# Completing a square for each off-diagonal term: one Cu–N σ bond and one lone pair of CuF(NH₂)⁻

CuF(NH₂)⁻, bent to 120°. Bond lengths in Å: Cu–N 1.84. We keep 4 electrons in 3 atom-centred combinations of RHF/def2-SVP orbitals, and freeze the other 44. They are 1 = s(Cu), 2 = sp(N→Cu), 3 = p(N). Only the Coulomb integrals (pp|qq) and the larger exchange integrals (pq|pq) are kept, and the mean field of the others is included in h.

H = Σ h_pq E_pq + ½ Σ (pq|rs) (E_pq E_rs − δ_qr E_ps), where E_pq = a†_p↑ a_q↑ + a†_p↓ a_q↓. It is defined by these rounded integrals, in units of 10 millihartree, with h_pq = h_qp and (pq|rs) = (qp|rs) = (rs|pq). Any others are zero.
h11 = −68, h22 = −210, h33 = −178, h12 = −17, h13 = 2, h23 = 5
(11|11) = 31, (11|22) = 28, (11|33) = 24, (22|22) = 76, (22|33) = 58, (33|33) = 63
(23|23) = 7

Proved bounds are rounded outwards, the gaps between them come from the printed numbers, and a number after “at most” is rounded up. Means, estimates and other approximate numbers below are rounded one at a time, so a list of them can miss its exact total in the last digit, and one that shows as zero may just be small. The bounds and gains that are used to compare choices come from unrounded coefficients, so a proof with rounded ones can differ from them. Choices that are combined are tuned again together, so their gains do not simply add.

The aim is to bound the lowest energy E with two up and two down electrons from below, by using the Cauchy–Schwarz inequality to trade every term that moves electrons for terms that only count them.

## A trial state

H is small enough to diagonalize numerically, so we use the ground state and its energy to choose a short trial state, allowing up to nine configurations and 30 determinants in all. For an upper bound, mix these configurations, where |↑↓2⟩ means a†_1↑ a†_2↓ a†_3↑ a†_3↓ acting on the vacuum, and so on:
φ1 = |022⟩
φ2 = |↑↓2⟩ − |↓↑2⟩
φ3 = |202⟩
The determinant |022⟩ has the energy −2·210 − 2·178 + 76 + 63 + 4·58 − 2·7 = −419. By the Slater–Condon rules, the lower triangle of ⟨φi|H + 419|φj⟩ is
φ1: 0
φ2: −34, 66
φ3: 0, −34, 117
Take ψ = 10 φ1 + 4 φ2 + φ3. Then ⟨ψ|H + 419|ψ⟩ = −1819 and ⟨ψ|ψ⟩ = 133, so E ≤ −419 − 1819/133 ≤ −432.67.

## The terms to pay for

Write a1 = a_1↑ and b1 = a_1↓, x1 = a1†a1 and y1 = b1†b1 for their occupations, x1′ = 1 − x1, and so on. Let D be the part of H that is diagonal in these occupations. The ground state can be taken even or odd under reversing all spins. Then a term and its mirror image have the same mean, so we add their coefficients, and we average over each determinant and its mirror image. Measured from −419, D has the values
|022⟩ 0, |↑2↓⟩ 18, |↑↓2⟩ 33, |220⟩ 82, |2↑↓⟩ 88, |202⟩ 117

The amplitude of a single hop can depend on the other occupations. Wherever the hop can act, we can rewrite it by using x + x′ = 1 and the fixed numbers of electrons: the x′ add up to 1 and the y′ add up to 1. We choose the form whose pieces will be cheapest, which usually means factors that are rarely 1 in ψ:
a2†a1: −34 becomes −34 y1′ − 34 y2′ − 34 y3′
a3†a1: 4 becomes 4 y1′ + 4 y2′ + 4 y3′
a3†a2: 10 becomes 10 y1′ + 10 y2′ + 10 y3′

The rest of H is then Σ t (X + X†), with these terms.

| term | X | t | 2t ⟨X⟩ in ψ |
| --- | --- | --- | --- |
| 1 | a2†b3†b2a3 | 7 | 0.00 |
| 2 | a3†b3†b2a2 | 7 | 0.00 |
| 3 | y1′a2†a1 | −34 | −20.45 |
| 4 | y2′a2†a1 | −34 | −2.05 |
| 5 | y3′a2†a1 | −34 | 0.00 |
| 6 | y1′a3†a1 | 4 | 0.00 |
| 7 | y2′a3†a1 | 4 | 0.00 |
| 8 | y3′a3†a1 | 4 | 0.00 |
| 9 | y1′a3†a2 | 10 | 0.00 |
| 10 | y2′a3†a2 | 10 | 0.00 |
| 11 | y3′a3†a2 | 10 | 0.00 |

## Choosing how to factor each term

If X = ±A†B, and α and β are positive with αβ ≥ t², then
α A†A + β B†B + t (X + X†) = (αA ± tB)†(αA ± tB)/α + (β − t²/α) B†B ≥ 0.
So the term can be traded for −α A†A − β B†B, which is diagonal. In a state where these two have the means p and q, the best ratio is α/β = q/p, and the trade costs 2|t| √(pq). We want the factoring with the smallest pq, among those with at most two fermion operators in each factor. To estimate p and q, use ψ, adding 0.001 to the probability of every determinant, without normalizing again, so that none is free.

Term 2, a3†b3†b2a2:
(b3a3)†(b2a2): ⟨x3y3⟩ ≈ 1.004 and ⟨x2y2⟩ ≈ 0.756, which costs about 12.20
−(b2†a3)†(b3†a2): ⟨x3y2′⟩ ≈ 0.130 and ⟨x2y3′⟩ ≈ 0.002, which costs about 0.23
(a2†a3)†(b3†b2): ⟨x2′x3⟩ ≈ 0.131 and ⟨y2y3′⟩ ≈ 0.003, which costs about 0.28
(b2†b3)†(a3†a2): ⟨y2′y3⟩ ≈ 0.131 and ⟨x2x3′⟩ ≈ 0.003, which costs about 0.28
−(a2†b3)†(a3†b2): ⟨x2′y3⟩ ≈ 0.130 and ⟨x3′y2⟩ ≈ 0.002, which costs about 0.23
(a2†b2†)†(a3†b3†): ⟨x2′y2′⟩ ≈ 0.009 and ⟨x3′y3′⟩ ≈ 0.001, which costs about 0.04
Take (a2†b2†)†(a3†b3†).

Term 3, y1′a2†a1:
(b1†a2)†(b1†a1): ⟨x2y1′⟩ ≈ 0.7539 and ⟨x1y1′⟩ ≈ 0.1223, which costs about 20.65
−(a1†b1†)†(a2†b1†): ⟨x1′y1′⟩ ≈ 0.7529 and ⟨x2′y1′⟩ ≈ 0.1213, which costs about 20.55
(y1′)†(a2†a1): ⟨y1′⟩ ≈ 0.8752 and ⟨x1x2′⟩ ≈ 0.1308, which costs about 23.01
(a1†a2)†(y1′): ⟨x1′x2⟩ ≈ 0.8752 and ⟨y1′⟩ ≈ 0.8752, which costs about 59.51
Take −(a1†b1†)†(a2†b1†).

Term 4, y2′a2†a1:
(b2†a2)†(b2†a1): ⟨x2y2′⟩ ≈ 0.1223 and ⟨x1y2′⟩ ≈ 0.0095, which costs about 2.32
−(a1†b2†)†(a2†b2†): ⟨x1′y2′⟩ ≈ 0.12130 and ⟨x2′y2′⟩ ≈ 0.00852, which costs about 2.19
(y2′)†(a2†a1): ⟨y2′⟩ ≈ 0.13082 and ⟨x1x2′⟩ ≈ 0.13082, which costs about 8.90
(a1†a2)†(y2′): ⟨x1′x2⟩ ≈ 0.8752 and ⟨y2′⟩ ≈ 0.1308, which costs about 23.01
Take −(a1†b2†)†(a2†b2†).

Term 5, y3′a2†a1:
(b3†a2)†(b3†a1): ⟨x2y3′⟩ ≈ 0.002 and ⟨x1y3′⟩ ≈ 0.002, which costs about 0.14
−(a1†b3†)†(a2†b3†): ⟨x1′y3′⟩ ≈ 0.001 and ⟨x2′y3′⟩ ≈ 0.001, which costs about 0.07
(y3′)†(a2†a1): ⟨y3′⟩ ≈ 0.003 and ⟨x1x2′⟩ ≈ 0.131, which costs about 1.35
(a1†a2)†(y3′): ⟨x1′x2⟩ ≈ 0.875 and ⟨y3′⟩ ≈ 0.003, which costs about 3.48
Take −(a1†b3†)†(a2†b3†).

## Balancing the squares

Factor the other terms by the same rule. The bound will be the lowest value of what is left of D, so no determinant may be lowered too far. Each proof is tuned with a small margin for rounding and a slight preference for small α and β, which can lower its bound a little. With the ratios that suit ψ, |↑2↓⟩ would be left at about −110.9. Shifting the ratios numerically, to make the lowest value as high as possible, gives these.

| term | t | X | α A†A | β B†B | slack in ψ |
| --- | --- | --- | --- | --- | --- |
| 1 | 7 | (a3†b2†)†(a2†b3†) | 7 x3′y2′ | 7 x2′y3′ | 0.00 |
| 2 | 7 | (a2†b2†)†(a3†b3†) | 1.17 x2′y2′ | 42 x3′y3′ | 0.01 |
| 3 | −34 | −(a1†b1†)†(a2†b1†) | 14.1 x1′y1′ | 82 x2′y1′ | 0.02 |
| 4 | −34 | −(a1†b2†)†(a2†b2†) | 9.18 x1′y2′ | 126 x2′y2′ | 0.01 |
| 5 | −34 | −(a1†b3†)†(a2†b3†) | 9.64 x1′y3′ | 120 x2′y3′ | 0.00 |
| 6 | 4 | −(a1†b1†)†(a3†b1†) | 0.6 x1′y1′ | 27 x3′y1′ | 0.45 |
| 7 | 4 | −(a1†b2†)†(a3†b2†) | 0.42 x1′y2′ | 39 x3′y2′ | 0.05 |
| 8 | 4 | −(a1†b3†)†(a3†b3†) | 0.52 x1′y3′ | 31 x3′y3′ | 0.00 |
| 9 | 10 | −(a2†b1†)†(a3†b1†) | 3.58 x2′y1′ | 28 x3′y1′ | 0.43 |
| 10 | 10 | −(a2†b2†)†(a3†b2†) | 3.76 x2′y2′ | 26.6 x3′y2′ | 0.03 |
| 11 | 10 | −(a2†b3†)†(a3†b3†) | 4.45 x2′y3′ | 22.5 x3′y3′ | 0.00 |

What is left of D is
|022⟩ −14.7, |↑2↓⟩ −14.58, |↑↓2⟩ −14.59, |220⟩ −13.5, |2↑↓⟩ −14.025, |202⟩ −13.93
Its lowest value gives E ≥ −419 − 14.7 = −433.7. That is at most 1.03 below the upper bound. The slacks in the table account for 1.00, and determinants that are left above the lowest for 0.03.

## Looking for better squares

No ratios can do much better with these squares, because they can't rule out a mixture of determinants with about these probabilities, each including its mirror image, in which the terms lower the energy by as much as the squares allow:
|022⟩ 0.713, |↑2↓⟩ 0.031, |↑↓2⟩ 0.244, |220⟩ 0.00024, |2↑↓⟩ 0.0025, |202⟩ 0.0088
These are rounded, and any under 0.000001 are left out, so they may not add up to exactly 1.

A new square can help only if it rules that mixture out.
- Another factoring can help only if its pq is smaller for the mixture.
- Putting 1 = a†a + aa† between A† and B, for any spin orbital, gives factors with one more fermion operator, which lower fewer determinants.
- A square of two products lets its term lower the energy, whatever its sign in ψ. If the term doesn't really lower the energy, add a third product that cancels the other two on ψ. Its cross terms change other terms' coefficients.

For each term, we scan all the other factorings, and all the ways to insert 1 just once in its present factoring, to find which cost least for the mixture. We also scan the terms' factors for a third product that cancels well. The candidates are the most promising few of each kind, judged by their costs and by the terms' signs in ψ.

With the best unrounded ratios, the squares so far give about −433.65. Here are the candidates that the scan picks, with costs from the unrounded probabilities, and each with the rise from that when all the ratios are balanced again (computed, not proved).
1. Factor some of term 5 as (b3†a2)†(b3†a1). Its cost for the mixture goes from 0.30 to 0.33. Rise: 0.00.
2. Square a1†b1† − a3†b1† + 2.5 a2†b1† for term 6. That term's full cost for the mixture is 0.84, and it contributes 0.00 in ψ. Rise: 0.93.
3. Factor some of term 8 as (b3†a3)†(b3†a1). Its cost for the mixture goes from 0.02 to 0.04. Rise: 0.00.
4. Square a2†b1† − a3†b1† + 0.4 a1†b1† for term 9. That term's full cost for the mixture is 0.87, and it contributes 0.00 in ψ. Rise: 0.93.
5. Square a2†b2† − a3†b2† + 0.25 a1†b2† for term 10. That term's full cost for the mixture is 0.07, and it contributes 0.00 in ψ. Rise: 0.10.
We add them in turn, largest rise first, and keep up to four that each gain more than 0.03 plus 6% of the gap to the upper bound, both alone and on top of those already kept. If together they close less than 15% of that gap, we keep none.
Take candidate 2, for a bound of about −432.72.

We scan again, and try four candidates, but none adds enough to keep. The best would raise the bound by about 0.03 (computed, not proved).

## The improved proof

With |A|² = A†A, subtract
4|a1†b1† − a3†b1† + 2.5 a2†b1†|², which takes 4 x1′y1′ + 4 x3′y1′ + 25 x2′y1′ from D
That leaves t = −24 for term 3, t = 0 for term 6 and t = 0 for term 9.

| term | t | X | α A†A | β B†B | slack in ψ |
| --- | --- | --- | --- | --- | --- |
| 1 | 7 | (a3†b2†)†(a2†b3†) | 7 x3′y2′ | 7 x2′y3′ | 0.00 |
| 2 | 7 | (a2†b2†)†(a3†b3†) | 0.76 x2′y2′ | 65 x3′y3′ | 0.01 |
| 3 | −24 | −(a1†b1†)†(a2†b1†) | 9.75 x1′y1′ | 59.1 x2′y1′ | 0.00 |
| 4 | −34 | −(a1†b2†)†(a2†b2†) | 9.04 x1′y2′ | 128 x2′y2′ | 0.00 |
| 5 | −34 | −(a1†b3†)†(a2†b3†) | 49.9 x1′y3′ | 23.17 x2′y3′ | 0.00 |
| 7 | 4 | −(a1†b2†)†(a3†b2†) | 0.17 x1′y2′ | 95 x3′y2′ | 0.02 |
| 8 | 4 | −(a1†b3†)†(a3†b3†) | 4 x1′y3′ | 4 x3′y3′ | 0.00 |
| 10 | 10 | −(a2†b2†)†(a3†b2†) | 1.58 x2′y2′ | 63.4 x3′y2′ | 0.01 |
| 11 | 10 | −(a2†b3†)†(a3†b3†) | 6.85 x2′y3′ | 14.6 x3′y3′ | 0.00 |

What is left of D is
|022⟩ −13.75, |↑2↓⟩ −10.95, |↑↓2⟩ −13.655, |220⟩ −1.6, |2↑↓⟩ −13.21, |202⟩ −13.34
Its lowest value gives E ≥ −419 − 13.75 = −432.75. That is at most 0.08 below the upper bound. The slacks in the table account for 0.04, the squares of three products for 0.00, and determinants that are left above the lowest for 0.03. Rounding accounts for the remaining 0.01.

## Result

So −432.75 ≤ E ≤ −432.67 is proved for this Hamiltonian. The window is 0.08 wide (about 0.80 millihartree), against the 13.67 by which the upper bound lies below the lowest determinant. Diagonalizing in floating point gives E ≈ −432.68, which isn't part of the proof.

# The same method for one C–N π bond and one lone pair of azete

Azete (C₃H₃N, SMILES C1=CN=C1, with its heavy atoms numbered from the left). Bond lengths in Å: N–C4 1.27. We keep 4 electrons in 3 localized RHF/6-31G* orbitals, and freeze the other 24. Filled in the mean field: 1 = sp(N), 2 = π(N–C4). Empty: 3 = π*(N–C4).

H = Σ h_pq E_pq + ½ Σ (pq|rs) (E_pq E_rs − δ_qr E_ps), where E_pq = a†_p↑ a_q↑ + a†_p↓ a_q↓. It is defined by these rounded integrals, in units of 10 millihartree, with h_pq = h_qp and (pq|rs) = (qp|rs) = (rs|pq). Any others are zero.
h11 = −227, h22 = −189, h33 = −150, h23 = −34
(11|11) = 76, (11|22) = 49, (11|33) = 46, (22|22) = 52, (22|33) = 50, (33|33) = 54
(12|12) = 4, (13|13) = 4, (23|23) = 15
(11|23) = 17, (22|23) = 5
(12|13) = 4

The aim is to bound the lowest energy E with two up and two down electrons from below, by using the Cauchy–Schwarz inequality to trade every term that moves electrons for terms that only count them.

## A trial state

H is small enough to diagonalize numerically, so we use the ground state and its energy to choose a short trial state, allowing up to nine configurations and 30 determinants in all. For an upper bound, mix these configurations, where |2↑↓⟩ means a†_1↑ a†_1↓ a†_2↑ a†_3↓ acting on the vacuum, and so on:
φ1 = |220⟩
φ2 = |202⟩
φ3 = |2↑↓⟩ − |2↓↑⟩
φ4 = |022⟩
The determinant |220⟩ has the energy −2·227 − 2·189 + 76 + 52 + 4·49 − 2·4 = −516. By the Slater–Condon rules, the lower triangle of ⟨φi|H + 516|φj⟩ is
φ1: 0
φ2: 15, 68
φ3: 2, −8, 92
φ4: 4, 4, −8, 114
Take ψ = 100 φ1 − 21 φ2 − 4 φ3 − 3 φ4. Then ⟨ψ|H + 516|ψ⟩ = −35546 and ⟨ψ|ψ⟩ = 10482, so E ≤ −516 − 35546/10482 ≤ −519.39.

## The terms to pay for

The ground state can be taken even or odd under reversing all spins. Then a term and its mirror image have the same mean, so we add their coefficients, and we average over each determinant and its mirror image. Measured from −516, D has the values
|220⟩ 0, |2↑↓⟩ 31, |↑2↓⟩ 38, |202⟩ 68, |↑↓2⟩ 76, |022⟩ 114

The amplitude of a single hop can depend on the other occupations. Wherever the hop can act, we can rewrite it by using x + x′ = 1 and the fixed numbers of electrons: the x′ add up to 1 and the y′ add up to 1. We choose the form whose pieces will be cheapest, which usually means factors that are rarely 1 in ψ:
a3†a2: −68 + 26 x1 + 34 y1 + 10 y2 becomes −32 y1′ − 8 y2′ + 2 y3′

The rest of H is then Σ t (X + X†), with these terms.

| term | X | t | 2t ⟨X⟩ in ψ |
| --- | --- | --- | --- |
| 1 | a1†b2†b1a2 | 4 | 0.00 |
| 2 | a1†b3†b1a2 | 8 | 0.00 |
| 3 | a1†b3†b1a3 | 4 | 0.00 |
| 4 | a2†b2†b1a1 | 4 | 0.05 |
| 5 | a2†b3†b1a1 | 8 | −0.02 |
| 6 | a2†b3†b2a3 | 15 | 0.05 |
| 7 | a3†b3†b1a1 | 4 | −0.23 |
| 8 | a3†b3†b2a2 | 15 | −6.01 |
| 9 | y1′a3†a2 | −32 | 0.00 |
| 10 | y2′a3†a2 | −8 | −0.13 |
| 11 | y3′a3†a2 | 2 | −0.15 |

## Choosing how to factor each term

Term 8, a3†b3†b2a2:
(b3a3)†(b2a2): ⟨x3y3⟩ ≈ 0.0469 and ⟨x2y2⟩ ≈ 0.9589, which costs about 6.36
−(b2†a3)†(b3†a2): ⟨x3y2′⟩ ≈ 0.0441 and ⟨x2y3′⟩ ≈ 0.9560, which costs about 6.16
(a2†a3)†(b3†b2): ⟨x2′x3⟩ ≈ 0.0466 and ⟨y2y3′⟩ ≈ 0.9585, which costs about 6.34
(b2†b3)†(a3†a2): ⟨y2′y3⟩ ≈ 0.0466 and ⟨x2x3′⟩ ≈ 0.9585, which costs about 6.34
−(a2†b3)†(a3†b2): ⟨x2′y3⟩ ≈ 0.0441 and ⟨x3′y2⟩ ≈ 0.9560, which costs about 6.16
(a2†b2†)†(a3†b3†): ⟨x2′y2′⟩ ≈ 0.043 and ⟨x3′y3′⟩ ≈ 0.955, which costs about 6.08
Take (a2†b2†)†(a3†b3†).

Term 9, y1′a3†a2:
(b1†a3)†(b1†a2): ⟨x3y1′⟩ ≈ 0.00286 and ⟨x2y1′⟩ ≈ 0.00286, which costs about 0.18
−(a2†b1†)†(a3†b1†): ⟨x2′y1′⟩ ≈ 0.001 and ⟨x3′y1′⟩ ≈ 0.001, which costs about 0.06
(y1′)†(a3†a2): ⟨y1′⟩ ≈ 0.00386 and ⟨x2x3′⟩ ≈ 0.95854, which costs about 3.89
(a2†a3)†(y1′): ⟨x2′x3⟩ ≈ 0.0466 and ⟨y1′⟩ ≈ 0.0039, which costs about 0.86
Take −(a2†b1†)†(a3†b1†).

Term 10, y2′a3†a2:
(b2†a3)†(b2†a2): ⟨x3y2′⟩ ≈ 0.0441 and ⟨x2y2′⟩ ≈ 0.0035, which costs about 0.20
−(a2†b2†)†(a3†b2†): ⟨x2′y2′⟩ ≈ 0.0431 and ⟨x3′y2′⟩ ≈ 0.0025, which costs about 0.17
(y2′)†(a3†a2): ⟨y2′⟩ ≈ 0.0466 and ⟨x2x3′⟩ ≈ 0.9585, which costs about 3.38
(a2†a3)†(y2′): ⟨x2′x3⟩ ≈ 0.047 and ⟨y2′⟩ ≈ 0.047, which costs about 0.75
Take −(a2†b2†)†(a3†b2†).

Term 11, y3′a3†a2:
(b3†a3)†(b3†a2): ⟨x3y3′⟩ ≈ 0.0035 and ⟨x2y3′⟩ ≈ 0.9560, which costs about 0.23
−(a2†b3†)†(a3†b3†): ⟨x2′y3′⟩ ≈ 0.0025 and ⟨x3′y3′⟩ ≈ 0.9550, which costs about 0.20
(y3′)†(a3†a2): ⟨y3′⟩ ≈ 0.9585 and ⟨x2x3′⟩ ≈ 0.9585, which costs about 3.83
(a2†a3)†(y3′): ⟨x2′x3⟩ ≈ 0.047 and ⟨y3′⟩ ≈ 0.959, which costs about 0.85
Take −(a2†b3†)†(a3†b3†).

## Balancing the squares

Factor the other terms by the same rule. With the ratios that suit ψ, |2↑↓⟩ would be left at about −23.4. Shifting the ratios numerically, to make the lowest value as high as possible, gives these.

| term | t | X | α A†A | β B†B | slack in ψ |
| --- | --- | --- | --- | --- | --- |
| 1 | 4 | (a2†b1†)†(a1†b2†) | 4 x2′y1′ | 4 x1′y2′ | 0.00 |
| 2 | 8 | (a2†b1†)†(a1†b3†) | 8 x2′y1′ | 8 x1′y3′ | 0.00 |
| 3 | 4 | (a3†b1†)†(a1†b3†) | 4 x3′y1′ | 4 x1′y3′ | 0.00 |
| 4 | 4 | (a1†b1†)†(a2†b2†) | 18.3 x1′y1′ | 0.88 x2′y2′ | 0.10 |
| 5 | 8 | (a1†b1†)†(a2†b3†) | 17.3 x1′y1′ | 3.7 x2′y3′ | 0.00 |
| 6 | 15 | (a3†b2†)†(a2†b3†) | 15 x3′y2′ | 15 x2′y3′ | 0.09 |
| 7 | 4 | (a1†b1†)†(a3†b3†) | 81 x1′y1′ | 0.2 x3′y3′ | 0.03 |
| 8 | 15 | (a2†b2†)†(a3†b3†) | 66.9 x2′y2′ | 3.37 x3′y3′ | 0.02 |
| 9 | −32 | −(a2†b1†)†(a3†b1†) | 32 x2′y1′ | 32 x3′y1′ | 0.00 |
| 10 | −8 | −(a2†b2†)†(a3†b2†) | 3.81 x2′y2′ | 16.8 x3′y2′ | 0.06 |
| 11 | 2 | −(a2†b3†)†(a3†b3†) | 18 x2′y3′ | 0.23 x3′y3′ | 0.09 |

What is left of D is
|220⟩ −3.8, |2↑↓⟩ −3.25, |↑2↓⟩ 14, |202⟩ −3.59, |↑↓2⟩ 52, |022⟩ −2.6
Its lowest value gives E ≥ −516 − 3.8 = −519.8. That is at most 0.41 below the upper bound. The slacks in the table account for 0.39, and determinants that are left above the lowest for 0.01. Rounding accounts for the remaining 0.01.

## Looking for better squares

No ratios can do much better with these squares, because they can't rule out a mixture of determinants with about these probabilities, each including its mirror image, in which the terms lower the energy by as much as the squares allow:
|220⟩ 0.930, |2↑↓⟩ 0.021, |202⟩ 0.046, |022⟩ 0.0022
These are rounded, and any under 0.000001 are left out, so they may not add up to exactly 1.

With the best unrounded ratios, the squares so far give about −519.76. Here are the candidates that the scan picks, with costs from the unrounded probabilities, and each with the rise from that when all the ratios are balanced again (computed, not proved).
1. Factor some of term 1 as −(b1†a1)†(b2†a2). Its cost for the mixture goes from 0.00 to 0.00. Rise: 0.00.
2. Factor some of term 2 as −(a2†b3)†(a1†b1). Its cost for the mixture goes from 0.00 to 0.00. Rise: 0.00.
3. Square a1†b1† + a2†b2† + 0.24 a3†b3† for term 4. That term's full cost for the mixture is 0.08, and it contributes 0.05 in ψ. Rise: 0.14.
4. Square a3†b2† + a2†b3† + 2.7 a1†b1† for term 6. That term's full cost for the mixture is 0.31, and it contributes 0.05 in ψ. Rise: 0.05.
5. Square a2†b2† + a3†b2† + 0.17 a3†b3† for term 10. That term's full cost for the mixture is 0.35, and it contributes −0.13 in ψ. Rise: 0.00.
Take candidate 3, for a bound of about −519.62.

We scan again, and try five candidates, but none adds enough to keep. The best would raise the bound by about 0.04 (computed, not proved).

## The improved proof

With |A|² = A†A, subtract
4.7|a1†b1† + a2†b2† + 0.24 a3†b3†|², which takes 4.7 x1′y1′ + 4.7 x2′y2′ + 0.27072 x3′y3′ from D
That leaves t = −0.7 for term 4, t = 2.872 for term 7 and t = 13.872 for term 8.

| term | t | X | α A†A | β B†B | slack in ψ |
| --- | --- | --- | --- | --- | --- |
| 1 | 4 | (a2†b1†)†(a1†b2†) | 4 x2′y1′ | 4 x1′y2′ | 0.00 |
| 2 | 8 | (a2†b1†)†(a1†b3†) | 8 x2′y1′ | 8 x1′y3′ | 0.00 |
| 3 | 4 | (a3†b1†)†(a1†b3†) | 4 x3′y1′ | 4 x1′y3′ | 0.00 |
| 4 | −0.7 | (a1†b1†)†(a2†b2†) | 4.5 x1′y1′ | 0.11 x2′y2′ | 0.00 |
| 5 | 8 | (a1†b1†)†(a2†b3†) | 24.1 x1′y1′ | 2.66 x2′y3′ | 0.01 |
| 6 | 15 | (a3†b2†)†(a2†b3†) | 15 x3′y2′ | 15 x2′y3′ | 0.09 |
| 7 | 2.872 | (a1†b1†)†(a3†b3†) | 83 x1′y1′ | 0.1 x3′y3′ | 0.00 |
| 8 | 13.872 | (a2†b2†)†(a3†b3†) | 62.8 x2′y2′ | 3.07 x3′y3′ | 0.01 |
| 9 | −32 | −(a2†b1†)†(a3†b1†) | 32 x2′y1′ | 32 x3′y1′ | 0.00 |
| 10 | −8 | −(a2†b2†)†(a3†b2†) | 3.77 x2′y2′ | 17 x3′y2′ | 0.06 |
| 11 | 2 | −(a2†b3†)†(a3†b3†) | 19 x2′y3′ | 0.22 x3′y3′ | 0.09 |

What is left of D is
|220⟩ −3.66072, |2↑↓⟩ −3.33, |↑2↓⟩ 14, |202⟩ −3.38, |↑↓2⟩ 52, |022⟩ −2.3
Its lowest value gives E ≥ −516 − 3.66072 = −519.66072. That is at most 0.28 below the upper bound. The slacks in the table account for 0.26, the squares of three products for 0.00, and determinants that are left above the lowest for 0.01. Rounding accounts for the remaining 0.01.

## Result

So, rounding outwards, −519.67 ≤ E ≤ −519.39 is proved for this Hamiltonian. The window is 0.28 wide (about 2.8 millihartree), against the 3.39 by which the upper bound lies below the lowest determinant. Diagonalizing in floating point gives E ≈ −519.39, which isn't part of the proof.